How strongly can an electron–hole liquid bind?

Electrons of charge −1 and mass 1 neutralize holes of charge 1 and principal masses 4, 4 and 40, in three dimensions, with Coulomb forces, in Hartree units. Both are fermions, whose numbers of flavours (spins and valleys, electrons first) are (1, 4), (2, 2), (4, 4), (6, 8) or (8, 1). We bound e, the least energy per hole over all numbers of particles.

The ratios of lower to upper bounds come from the printed numbers, and are rounded up.

Freeze one species, and let the other, with ν flavours and density ρ, move among them. By the Lieb–Thirring inequality its kinetic energy is at least K∫ρ^(5/3), with K = 0.3(6π²/(1.456ν))^(2/3)/m, where the geometric mean mass m is 1 for electrons and 8.618 for holes. Each step is rounded to the safe side.

Baxter's inequality bounds the whole Coulomb energy by −pΣ1/Dᵢ, Dᵢ being a moving particle's distance to the nearest frozen one, and p = 3. Add and subtract μ for each moving particle. Minimizing over ρ, the well (p/r − μ)₊ around each frozen particle costs at most w/√μ, with w = (π²/2)(0.6/K)^(3/2)p³. So e ≥ −μ − w/√μ.

Flavours | (1, 4) | (2, 2) | (4, 4) | (6, 8) | (8, 1)
electrons move: K | 3.547 | 2.235 | 1.408 | 1.074 | 0.8869
w | 9.270 | 18.54 | 37.07 | 55.64 | 74.14
best μ | 2.78 | 4.41 | 7.00 | 9.18 | 11.1
e ≥ | −8.34 | −13.3 | −21.1 | −27.6 | −33.4
holes move: K | 0.1633 | 0.2593 | 0.1633 | 0.1029 | 0.4116
w | 938.4 | 469.0 | 938.4 | 1877 | 234.6
best μ | 60.4 | 38.0 | 60.4 | 95.9 | 24.0
e ≥ | −182 | −115 | −182 | −288 | −71.9

Thomas–Fermi theory keeps the screening. By Teller's theorem its molecules lie above their separate atoms. For an atom of charge z, any screened potential zχ(br)/r with χ(0) = 1 gives E ≥ −1.6π(0.6/K)^(3/2)z^(5/2)I/√b − z²bJ/2, with I = ∫χ^(5/2)dy/√y and J = ∫χ′²dy. The best b turns that into −cz^(7/3)/K.

χ(y) | I, a Beta function | J | c ≤
(1 − y)⁴, cut at 1 | B(1/2, 11) = 0.5405 | 16/7 | 2.309
(1 − y)⁶, cut at 1 | B(1/2, 16) = 0.4466 | 36/11 | 2.291
(1 + y)^(−7/2) | B(1/2, 33/4) = 0.6265 | 49/32 | 2.229
(1 + y)^(−11/2) | B(1/2, 53/4) = 0.4915 | 121/48 | 2.239

By the Lieb–Oxford inequality, exchange and correlation gain at most 1.64∫ρ^(4/3). A share x of the kinetic energy caps that at 1.64²/(4xK) for each moving particle. So e ≥ −a/(1 − x) − s/x, which at best is −(√a + √s)², with the atoms' a = 2.229/K and s = 0.6724/K. Finally, split H = (T₁ + θV) + (T₂ + (1 − θ)V) to use both kinetic energies. Bounds −A and −B go with the coupling's square, so e ≥ −θ²A − (1 − θ)²B, or −AB/(A + B) at best.

Flavours | (1, 4) | (2, 2) | (4, 4) | (6, 8) | (8, 1)
electrons move: a | 0.6285 | 0.9974 | 1.584 | 2.076 | 2.514
s | 0.1896 | 0.3009 | 0.4776 | 0.6261 | 0.7582
e ≥ | −1.51 | −2.40 | −3.81 | −4.99 | −6.04
holes move: a | 13.65 | 8.597 | 13.65 | 21.67 | 5.416
s | 4.118 | 2.594 | 4.118 | 6.535 | 1.634
e ≥ | −32.8 | −20.7 | −32.8 | −52.1 | −13.0
electrons' θ, by Teller | 0.96 | 0.90 | 0.90 | 0.91 | 0.68
e ≥, both, by Baxter | −7.98 | −12.0 | −19.0 | −25.2 | −22.9
e ≥, both, by Teller | −1.45 | −2.16 | −3.42 | −4.56 | −4.13

From above, distant excitons with a spherical 1s orbital and the direction-averaged reduced mass 40/47 give e ≤ −0.4255. Fermi seas at hole density n give tn^(2/3) − un^(1/3), or −u²/(4t) at best.

Flavours | (1, 4) | (2, 2) | (4, 4) | (6, 8) | (8, 1)
t, kinetic | 4.768 | 3.205 | 2.019 | 1.513 | 1.669
u, exchange | 1.456 | 1.401 | 1.112 | 0.9294 | 1.299
e ≤, seas | −0.111 | −0.153 | −0.153 | −0.142 | −0.252
best lower/best upper | 3.41 | 5.08 | 8.04 | 10.8 | 9.71

So the matter is stable, and its binding is known to within a factor that runs from 3.41 to 10.8.